Four neutrons in the 0h11/2 shell with an attraction in J = 2 pairs alone: bounds on the lowest I = 0 level

Four neutrons occupy one j = 11/2 orbit, a finite basis of 12 states. In MeV,
H = −n₂,
where n_J counts the pairs of angular momentum J = 0, 2, …, 10. The lowest level thus has as many J = 2 pairs as its quantum numbers permit. Bound E, the lowest of the two levels with total spin I = 0.

Bounds are rounded outwards (lower ones down, upper ones up). Gaps and percentages come from the printed numbers.

⟨H⟩ depends only on the mean n_J ≥ 0, so minimizing it under any conditions that every state obeys bounds E from below. There are 4·3/2 = 6 pairs, so E ≥ 6·(−1) = −6. Written as a sum over pairs, I² fixes X = 6 n₂ + 20 n₄ + 42 n₆ + 72 n₈ + 110 n₁₀ at I(I + 1) + 4·2·j(j + 1) = 286. These sum rules give −3.597, at n₂ = 187/52 and n₁₀ = 125/52.

The square of the rank-k multipole operator (k = 2, …, 11) can't be negative. Recoupled into pairs, it is G_k = 4 + 2 Σ R_k(J) n_J ≥ 0, with R_k(J) = −12{11/2 11/2 J; 11/2 11/2 k} (a 6j symbol). With v particles unpaired (the seniority), the quasi-spin Casimir gives n₀ = (4 − v)(10 − v)/24. The levels divide into 1 with v = 0 and 1 with v = 4, so n₀ ≤ 5/3.

Of these 11 inequalities the minimum violates two. Each step imposes the violated one that raises the bound most. Bounds come from the unrounded minima.
1. G₃ = 4 − (6006 n₀ + 3198 n₂ − 1058 n₄ − 2730 n₆ + 294 n₈ + 2574 n₁₀)/3003 is −1.89 there. Imposing G₃ ≥ 0 gives E ≥ −2.947, at n₂ = 165/56, n₆ ≈ 0.994 and n₁₀ ≈ 2.06. In its place, G₁₁ (which was −0.35) would give −3.308.
Now all 11 hold. The linear program's multipliers give a certificate, in which no term after the first is negative in this sector. Using Σ n_J = 6,
H = −165/56 + (11/8) n₀ + (121/312) n₄ + (57/728) n₈ + (11/32) G₃ + (1/112) (X − 286) ≥ −165/56.
Leaving out one group at a time, the linear program falls to −3.597 without the odd-rank G_k, and can spare seniority or the even-rank G_k.

Trial states in this sector bound E from above. The one of seniority 0, with n_J ≈ 1.67, 0.33, 0.60, 0.87, 1.13, 1.40, gives E ≤ −0.333. One of greatest G₂, with n_J ≈ 1.34, 0.06, 2.02, 0.53, 0.09, 1.97, gives E ≤ −0.055. The best I = 0 vector in 33 determinants (30 ms), with n_J ≈ 0.75, 0.74, 0.49, 0.65, 3.32, 0.05, gives E ≤ −0.740. The best vector's excess of 2.207 MeV over −2.947 comes from the certificate's terms (multiplier times value in the unrounded state), led by (11/8)·0.750 for n₀ (46.7%), (11/32)·2.11 for G₃ (32.9%), (57/728)·3.32 for n₈ (11.8%) and (121/312)·0.487 for n₄ (8.6%).

For O of the form a†a†a† (T1) or a†a†a (T2), the three-body terms of O†O + OO† ≥ 0 cancel, which leaves 28 matrix conditions on the n_J, of size ≤ 6. Step 1 violates eleven, above all T2 at rank 5/2. That one implies −34 n₀ − 61 n₂ + 229 n₄ + 47 n₆ + 54 n₈ − 26 n₁₀ ≥ 0, where step 1 has −187, and this cut alone gives −2.628. With all 28, a minimum (uncertified) has n_J ≈ 0.00, 2.24, 0.49, 1.31, 0.21, 1.75.
conditions | E ≥ | gap | time
sum rules | −3.597 | 286% | <1 ms
linear program | −2.947 | 221% | <1 ms
+ T1 | −2.947 | 221% | 20 ms
+ T2 | −2.236 | 150% | 40 ms
Gaps to the upper bound are shares of the 1 MeV spread of the pair energies. So −2.236 ≤ E ≤ −0.740 MeV, with the lower bound from the T2 row, whose own certificate isn't printed.

Nearby spins have these numbers of levels, two lower bounds and upper bound.
I | levels | linear program | + T1, T2 | E ≤
0 | 2 | −2.947 | −2.236 | −0.740
2 | 3 | −2.893 | −2.256 | −1.617
3 | 1 | −2.840 | −2.218 | −0.594
4 | 4 | −2.768 | −2.166 | −1.919
5 | 2 | −2.679 | −2.100 | −0.996
6 | 4 | −2.572 | −2.018 | −1.561
7 | 2 | −2.447 | −1.904 | −1.018
8 | 4 | −2.304 | −1.767 | −1.458
The ground state lies at or below −1.919. Run on all 15 possible spins, listed or not, the linear program leaves I ≤ 10 for it, the least bound among the rest being −1.768 at I = 11. Adding T1 and T2 leaves I ≤ 6, the least bound among the rest being −1.904 at I = 7.